A particle in a polyomino of 13 squares with two partitions

A B · · ·
C D E F G
H I J · ·
K L M · ·

A to M are unit squares. Walls of zero thickness stand between H and I and between J and M. Bound the lowest eigenvalue λ of the continuum −∇² in the lettered region, with ψ = 0 on its walls. Where is the coarse lower bound's slack?

Bounds are rounded outwards (lower ones down, upper ones up). Gaps come from the printed bounds.

Enlarging the region lowers λ, so the enclosing 5×4 box gives λ ≥ π²(1/25 + 1/16) ≥ 1.011. Rounding it into a disc of the same area 13 also lowers it (Faber–Krahn), so λ ≥ 2.4048²π/13 ≥ 1.397. Along a wall-to-wall chord of length ℓ, the kinetic energy is at least π²/ℓ² per unit probability. Summed over the axis-parallel chords through a point, 1/ℓ² is 1/25 + 1/16 = 41/400 in C and D; 1/16 + 1/9 = 25/144 in K and L; 1/25 + 1/4 = 29/100 in E; 1/16 + 1/4 = 5/16 in A, B and I; 1/4 + 1/4 = 1/2 in J; 1/25 + 1 = 26/25 in F and G; and no less in H and M. So λ ≥ 41π²/400 ≥ 1.011.

The inscribed 2×2 rectangle ABCD gives λ ≤ π²/2 ≤ 4.935. A better trial state mixes the normalized ground states of four rectangles, each extended by zero: u₁ on ABCD (2×2, level 4.935), u₂ on DEIJ (2×2, level 4.935), u₃ on CDEFG (5×1, level 10.27) and u₄ on BDIL (1×4, level 10.49). Where they overlap, (∫uᵢuⱼ, ∫∇uᵢ·∇uⱼ) is (0.101, −0.500) for u₁u₂; (0.273, 0.784) for u₁u₃; (0.360, 1.12) for u₁u₄; (0.442, 1.27) for u₂u₃; (0.509, 1.58) for u₂u₄; (0.264, 0.268) for u₃u₄. These are rounded to the safe side, and ψ = 10u₁ + 10u₂ + u₃ + u₄ has ∫ψ² ≥ 254.408 and ∫|∇ψ|² ≤ 1003.376, so λ ≤ 3.944.

Hersch's method gives each shared edge its own number p, and adds p∫ψ² over that edge to the energy on one side and −p∫ψ² on the other, which changes nothing in total. Each square then separates into intervals with these Robin coefficients at their ends (∞ at walls), and λ is at least the lowest square's level. The table gives each interval's two coefficients and its ground state, with rounded constants and coordinates measured within the square, and adds up the exact levels, each rounded down.

square | x ends: ground state | y ends: ground state | level ≥
A | (∞, −0.4): sin(1.26x) | (−0.5, ∞): sin(1.17(1−y)) | 1.598 + 1.358 = 2.956
B | (0.4, ∞): sin(1.79(1−x)) | (−1.1, ∞): sinh(0.553(1−y)) | 3.206 − 0.307 = 2.899
C | (∞, −0.6): sin(1.05x) | (2.5, 0.5): sin(1.40y + 0.51) | 1.108 + 1.966 = 3.074
D | (0.6, 0.8): cos(1.12x − 0.49) | (0.8, 1.1): cos(1.27y − 0.56) | 1.244 + 1.621 = 2.865
E | (−0.8, 2.6): sinh(0.419(1−x) + 0.16) | (0.3, ∞): sin(1.74(1−y)) | −0.176 + 3.032 = 2.856
F | (−2.6, 2.6): exp(−2.6x) | (∞, ∞): sin(πy) | −6.760 + 9.869 = 3.109
G | (−2.6, ∞): sinh(2.57(1−x)) | (∞, ∞): sin(πy) | −6.604 + 9.869 = 3.265
H | (∞, ∞): sin(πx) | (−1.5, −2.5): cosh(2.60y − 0.66) | 9.869 − 6.781 = 3.088
I | (∞, 0.6): sin(1.88x) | (1, −0.8): sinh(0.751y + 0.97) | 3.533 − 0.564 = 2.969
J | (−0.6, ∞): sin(1.05(1−x)) | (∞, −0.3): sin(1.35y) | 1.108 + 1.829 = 2.937
K | (∞, −1.5): sinh(1.29x) | (∞, 1.5): sin(2.17y) | −1.659 + 4.728 = 3.069
L | (1.5, 2.6): sin(1.71(1−x) + 0.58) | (∞, −1): y | 2.922
M | (−2.6, ∞): sinh(2.57(1−x)) | (∞, ∞): sin(πy) | −6.604 + 9.869 = 3.265

Hence λ ≥ 2.856, set by E. Subdividing tightens this. Each row below uses the optimal p on its grid for the lower bound, and Rayleigh–Ritz with piecewise biquadratic functions for the upper one. Graded parts grow as 1:3:5:… from both ends.

parts per side | numbers p | functions | lower | upper | gap/upper | time
1 | 15 | 30 | 2.923 | 3.552 | 18% | 5 ms
2 equal | 82 | 164 | 3.109 | 3.479 | 11% | 10 ms
4 equal | 372 | 744 | 3.247 | 3.441 | 5.6% | 30 ms
8 equal | 1576 | 3152 | 3.326 | 3.423 | 2.8% | 0.1 s
8 graded | 1576 | 3152 | 3.364 | 3.410 | 1.3% | 0.1 s
16 graded | 6480 | 12960 | 3.392 | 3.407 | 0.44% | 0.7 s

The certificate's 2.856 closes 73% of the gap between Faber–Krahn's 1.397 and the upper bound 3.407.

With undivided squares, the best p makes all 13 levels equal, and their Lagrange multipliers act as probabilities. On the best trial state the 13 inequalities have a total slack of 3.407 − 2.923 ≈ 0.48. The shares, uncertified, are:

square | multiplier | trial probability | slack
D | 36.5% | 37.7% | 55.3%
I | 14.5% | 13.3% | 13.8%
C | 11.6% | 12.1% | 8.4%
E | 11.8% | 12.1% | 7.9%
B | 7.7% | 8.6% | 4.4%
J | 9.1% | 8.5% | 2.0%
A | 5.5% | 6.2% | 0.1%
L | 1.7% | 0.7% | 2.8%
H | 0.8% | 0.5% | 3.7%
F | 0.4% | 0.2% | 0.7%
M | 0.1% | <0.1% | 0.6%
the other two together | 0.3% | 0.1% | 0.3%